Weighted clusters for the spin-1/2 J–Q model on the pendant-spin trellis lattice, J = (1, 1, 1, 1), Q = 0.5

Spins 1/2 sit on the infinite trellis lattice with one extra site hanging from every site. Its 2D cell has four sites (A1, A2, B1, B2), and A1(1,0) is A1 shifted by (1,0) cells. Each cell's seven bonds form four symmetry classes:
class 1, J₁ = 1: A1–A1(1,0), A2–A2(1,0) (making chains)
class 2, J₂ = 1: A1–A2, A1–A2(1,0) (making chains)
class 3, J₃ = 1: A1–A2(0,1) (making dimers)
class 4, J₄ = 1: A1–B2, A2–B1 (to the pendant sites, making dimers)
H = Σ J Sᵢ·Sⱼ − Q Σ R counts each bond once, with Q = 0.5 and ħ = 1. Each cell has a term R on the ring A1–A1(1,0)–A2(1,1)–A2(0,1). On a ring 1–2–3–4, R = Π₁₂Π₃₄ + Π₁₄Π₂₃, with the singlet projector Πᵢⱼ = 1/4 − Sᵢ·Sⱼ. Bound the ground-state energy per site, e.

Bounds are rounded outwards (lower ones down, upper ones up). Unless stated otherwise, gaps and percentages come from the printed numbers.

Let c₁, c₂, c₃, c₄ be the means of ⟨S·S⟩ over each class and r that of ⟨R⟩ over the rings. Then e = 0.5 c₁ + 0.5 c₂ + 0.25 c₃ + 0.5 c₄ − 0.125 r. One bond has S·S = −3/4, 1/4 at total spin 0, 1, with levels −0.75, 0.25. R lies between 0 and 3/2. Term by term, e ≥ −2 × 0.75 = −1.5000.

Any state bounds e from above. These repeat a unit along the given cell vectors, perhaps with commuting or disjoint gates on top, so that interval arithmetic can evaluate them on the infinite lattice.
optimized unit | repeated by | e ≤
20 unentangled spins | (3,−1) (2,1) | −0.3840
one 16-site cluster | (2,0) (1,−2) | −0.4968
one 16-site cluster joined by two 4-site gates | (3,1) (1,−1) | −0.5281

For Anderson's cluster bound, spread one cell's total couplings, 2 for c₁, 2 for c₂, 1 for c₃, 2 for c₄ and −0.5 for r, over the matching terms in a cluster, to make an operator W. Averaged over its symmetry copies, ⟨W⟩ = 4e in the ground state, so e ≥ λ/4 for its lowest eigenvalue λ. The weights can be tuned, and other terms added with weights that cancel over equivalent places, since neither changes that average. These are five of 38 clusters tried with tuned weights, each the best trade-off of bound and simplicity in its size range, except III, picked as a weaker contrast:
I, a triangle with four of its ten neighbours: A1, A2, A2(1,0), A1(0,−1), A1(1,−1), B1, B1(1,0)
II, A1 with its six neighbours and three further sites: A1, A2(0,1), B2, B1(0,1), A2, A2(1,0), A1(1,0), A1(−1,0), A2(1,1), A2(−1,1)
III, a square with six of its 14 neighbours and two further sites: A1, A1(1,0), A2(1,1), A2(0,1), A1(0,1), A2(1,0), B1(1,0), B2(0,1), A2, A1(1,1), A1(−1,1), A2(2,0)
IV, a class-1 bond with its nine neighbours and two further sites: A1, A1(1,0), A2(1,0), A2, A2(2,0), A1(−1,0), A1(2,0), A2(0,1), A2(1,1), B2, B2(1,0), B1(0,1), B1(1,1)
V, a class-1 bond with its nine neighbours and three further sites: A1, A1(1,0), A2(1,0), A2(0,1), A2(1,1), A1(0,1), A2, A2(2,0), A1(−1,0), A1(2,0), B2, B2(1,0), B1(0,1), B1(1,1)

The table has certified lower bounds on e, with the number of free weights in brackets. The gap is from a row's best bound to the best trial state's energy, relative to 0.5125, that state's depth below the infinite-temperature energy −0.015625.
cluster | sites | bonds by class | equal weights | tuned weights | added pair terms | added four-site terms | gap | seconds
I | 7 | 2+2+2+2 | −0.7480 | −0.6794 (1) | none free | none free | 30% | <0.1
II | 10 | 5+4+3+2 | −0.7170 | −0.6014 (5) | −0.5990 (11) | −0.5959 (65) | 13% | 2
III | 12 | 6+8+2+2 | −0.8175 | −0.8016 (2) | −0.8014 (4) | −0.8014 (14) | 53% | 0.8
IV | 13 | 6+6+2+4 | −0.6744 | −0.5954 (6) | −0.5856 (18) | not run | 11% | 3
V | 14 | 6+8+2+4 | −0.6600 | −0.5954 (7) | −0.5850 (23) | not run | 11% | 8
On V, tuned weights close 49% of the gap from −0.6600 and added pair terms 7.9%. The 10 sites of II beat the 12 of III by 0.2055.

Number the sites of IV from 1 to 13. Each row's terms share its weight evenly.
for | terms | equal weight | mean in a ground state of that W | tuned weight
c₁ | 1–2 | 1/3 | −0.268 | 0.92
c₁ | 1–6, 2–7 | 2/3 | −0.085 | 1.22
c₁ | 3–4, 3–5 | 2/3 | −0.396 | 0.05
c₁ | 8–9 | 1/3 | −0.284 | −0.19
c₂ | 1–3, 2–3 | 2/3 | −0.061 | 1.03
c₂ | 1–4, 2–5 | 2/3 | 0.016 | 0.66
c₂ | 4–6, 5–7 | 2/3 | −0.550 | 0.31
c₃ | 1–8, 2–9 | 1 | −0.417 | 1
c₄ | 1–10, 2–11 | 1 | −0.453 | 1.75
c₄ | 8–12, 9–13 | 1 | −0.469 | 0.25
r | 1–2–9–8 | −0.5 | 0.914 | −0.5
Equal weights let c₂ be −0.550 on 4–6 but 0.016 on the equivalent 1–4. Tuning gives these two terms the weights 0.16 and 0.33, and both means become −0.092 in a mixture of the tuned W's lowest states. For total Sᶻ = 1/2, 3/2, 5/2, 7/2, 9/2, W's lowest levels are −2.3817, −2.3664, −2.3243, −2.2479, −2.1327, and no other sector goes below the least of them. With these rounded weights, interval Cholesky factorization proves W ≥ −2.3818, so e ≥ −0.5955. The table's −0.5954 comes from a separate certificate, with the weights tuned to seven decimals.

That optimum still tells apart operators that the lattice makes equivalent. Added terms equalize the sets (a), (b) and (c) in turn, each the best of up to four tried, using four of the twelve further free weights.
set | added terms | mean just before its turn | weight
(a) | S·S on 1–13, 2–12 | −0.133 | 0.23
(a) | S·S on 6–12, 7–13 | −0.275 | −0.33
(a) | S·S on 8–11, 9–10 | −0.183 | 0.1
(b) | S·S on 3–12, 3–13 | −0.030 | 0.1
(b) | S·S on 4–12, 5–13 | −0.203 | −0.1
(c) | S·S on 1–12, 2–13 | 0.215 | −1.02
(c) | S·S on 8–10, 9–11 | 0.233 | 1.02
The eleven earlier weights are now 0.92, 1.32, 0.06, −0.3, 1.09, 0.67, 0.24, 1, 1.95, 0.05, −0.5. With this rounding, W ≥ −2.3494, so e ≥ −0.5874, a gain of 0.0081. With unrounded weights, the three steps bring 46%, 22% and 32% of the gain. The table's −0.5856 comes from a separate certificate, with all 18 free weights tuned to seven decimals.

The best lower bound is the table's entry for V with added pair terms, whose certificate isn't printed. So −0.5850 ≤ e ≤ −0.5281, which is 0.1441 to 0.2010 below the unentangled state's −0.3840. Diagonalizing 20 sites with periods (3,−1) (2,1) gives an uncertified −0.5715.
uncertified mean | optimum of cluster V | best trial state | difference × coefficient in e
c₁ | −0.2453 | −0.2585 | −0.0066
c₂ | −0.0960 | −0.0232 | 0.0364
c₃ | −0.3962 | −0.3818 | 0.0036
c₄ | −0.4295 | −0.3961 | 0.0167
r | 0.8036 | 0.7507 | 0.0066
The last column adds up to 0.0567, which differs from cluster V's gap of 0.0569 owing to rounding.

Retuning cluster IV, without added terms, at other values of Q gives these bounds, beside some of its uncertified means:
Q | e ≥ | r
−0.1 | −0.4961 | 0.47
0.1 | −0.5229 | 0.60
0.3 | −0.5561 | 0.73
0.7 | −0.6400 | 0.94
0.9 | −0.6888 | 1.01
1.3 | −0.7951 | 1.11
Used as a trial state at another Q, the original ground state has energy e + (−0.25 r)(Q − 0.5), which can't be below that row's bound. Since e ≤ −0.5281, Q = 1.3 gives r ≤ (−0.7951 + 0.5281)/(−0.2) ≤ 1.335 and Q = −0.1 gives r ≥ (−0.4961 + 0.5281)/0.15 ≥ 0.213.